Extended Bose–Hubbard model on the stacked triangular lattice at filling 1

Each site of the infinite stacked triangular lattice (triangular layers directly above one another) holds any number of bosons, n = b†b. A site has 6 in-plane bonds and 2 interlayer bonds.
H = −Σ_in-plane K_ij − ½ Σ_interlayer K_ij + 2 Σ_in-plane n_i n_j + Σ_interlayer n_i n_j + Σ u_i, with K_ij = b_i†b_j + h.c. and u = 10n(n − 1).
Bound e, the lowest energy per site at mean density ⟨n⟩ = 1.

Bounds and percentage ranges are rounded outwards (lower ends down, upper ends up), and the tail's coefficients down. Gaps and other percentages come from the printed numbers.

Anderson's bound writes H as a sum of overlapping cluster Hamiltonians h, each at least its lowest level. A chemical potential handles the density: replacing u by v = u − 10n shifts e by −10. Each h conserves N = Σ n, so small N can be diagonalized (levels at or near the minimum are rounded down, to certified floors). For the tail of large N, h is bounded by a sum of one-site floors, since ±K_ij ≤ n_i + n_j, and n_i n_j ≥ 0.
An in-plane bond has h = −K₁₂ + 2n₁n₂ + (1/7)(v₁ + v₂). On |1, 1⟩, |2, 0⟩ (symmetrized) it is [−6/7, −2; −2, 0]. For N = 0…4 the lowest levels are 0, −2.429, −2.474, −0.111, 4.666. For whole n the floor is (10/7)n² − (27/7)n ≥ 3n − 8 on each end, so h ≥ 3N − 16, which is at least −1 from N = 5 on.
An interlayer bond has 1/2 times the h of an in-plane bond.
So e ≥ 10 + 3 × (−2.474) − 1.237 ≥ 1.341.

For the star of bonds around a site, let h be 0.41u − 8.43n at the centre, plus the mean of 0.46u − 7.77n − 3K + 6n n_centre over its 6 in-plane neighbours, plus the mean of 0.13u − 1.53n − 0.5K + n n_centre over its 2 interlayer neighbours. For N = 0…11 the lowest levels are 0, −8.65, −10.702, −11.558, −12.128, −12.543, −12.852, −13.074, −13.2045, −13.2, −12.952, −12.487, and none is below −11.867 from there to N = 27. For whole n the floor is 4.1n² − 16.03n ≥ 2.8n − 21.26 on the centre, (23/30)n² − 2.5617n ≥ 2.8n − 9.1851 on each of 6 tips and 0.65n² − 1.665n ≥ 2.8n − 7.545 on each of 2 tips, so h ≥ 2.8N − 91.4606, which is at least −13.0606 from N = 28 on. The stars add up to H with u replaced by u − 17.73n, so e ≥ 17.73 − 13.2045 ≥ 4.525.

Trial states bound e from above. The best Gutzwiller product of one-site states that was found has probabilities P(0), P(1), … ≈ 0.150, 0.706, 0.139, 0.005, <0.001, … with |⟨b⟩| = 0.81. From its unrounded amplitudes, on-site energy 3.09, neighbours' interaction 7 and hopping −4.649 give e ≤ 5.441. Products of clusters of 2 sites, holding 1/6 of the in-plane bonds, give 5.396. Those of 3 sites, holding 1/3 of the in-plane bonds, give 5.346. Those of 4 sites, holding 5/12 of the in-plane bonds, give 5.320.

In the table, a cluster's bonds first have equal weights within a class, each with its share of its ends. Then each u, n, K_ij and n_i n_j gets its own weight. The chemical potential is optimized for every entry. Sectors up to the listed N (lower for a row's smaller clusters) are certified one by one, on symmetric states, which hold the lowest level by Perron–Frobenius. An asterisk means that the tail's floor is reached, so a higher N could do better. Gaps from the reweighted bounds to 5.320 are relative to T = 4.72, the size of the hopping energy in the cluster product.
clusters | sites | N ≤ | states in the largest sector | e ≥ (equal) | e ≥ (reweighted) | gap | seconds
bonds | 2, 2 | 24 | 13 | 1.341 | 1.341 | 84% | 0.2
triangles + interlayer bonds | 3, 2 | 8 | 10 | 2.873 | 2.879 | 52% | 0.07
two triangles on one bond + interlayer bonds | 4, 2 | 13 | 168 | 3.380 | 3.465 | 39% | 0.4
stars | 9 | 27 | 87883 | 4.227* | 4.535* | 17% | 94

For the stars, leaving the weights of n or of u unoptimized gives 4.502 or 4.262. With all weights free, also making equivalent sites agree on every P(n) up to n = 4 gives 4.726. Thus 4.726 ≤ e ≤ 5.320, and the Gutzwiller bound is too high by 2.5% to 16% of T.

With the hopping scaled by s, using reweighted two triangles on one bond + interlayer bonds:
s | e ≥ | Gutzwiller e ≤ | its largest |⟨b⟩|
1/4 | 6.782 (limited by the tail) | 7.000 | 0
1/2 | 6.040 (limited by the tail) | 6.999 | 0.20
3/4 | 4.867 | 6.469 | 0.70
5/4 | 1.949 | 4.192 | 0.87
3/2 | 0.371 | 2.820 | 0.90
2 | −2.887 | −0.134 | 0.93
As e is concave in s, the true hopping energy at s = 1 is at least (−2.887 − 5.32)/1 = −8.207 and at most (5.32 − 6.782)/0.75 < −1.949.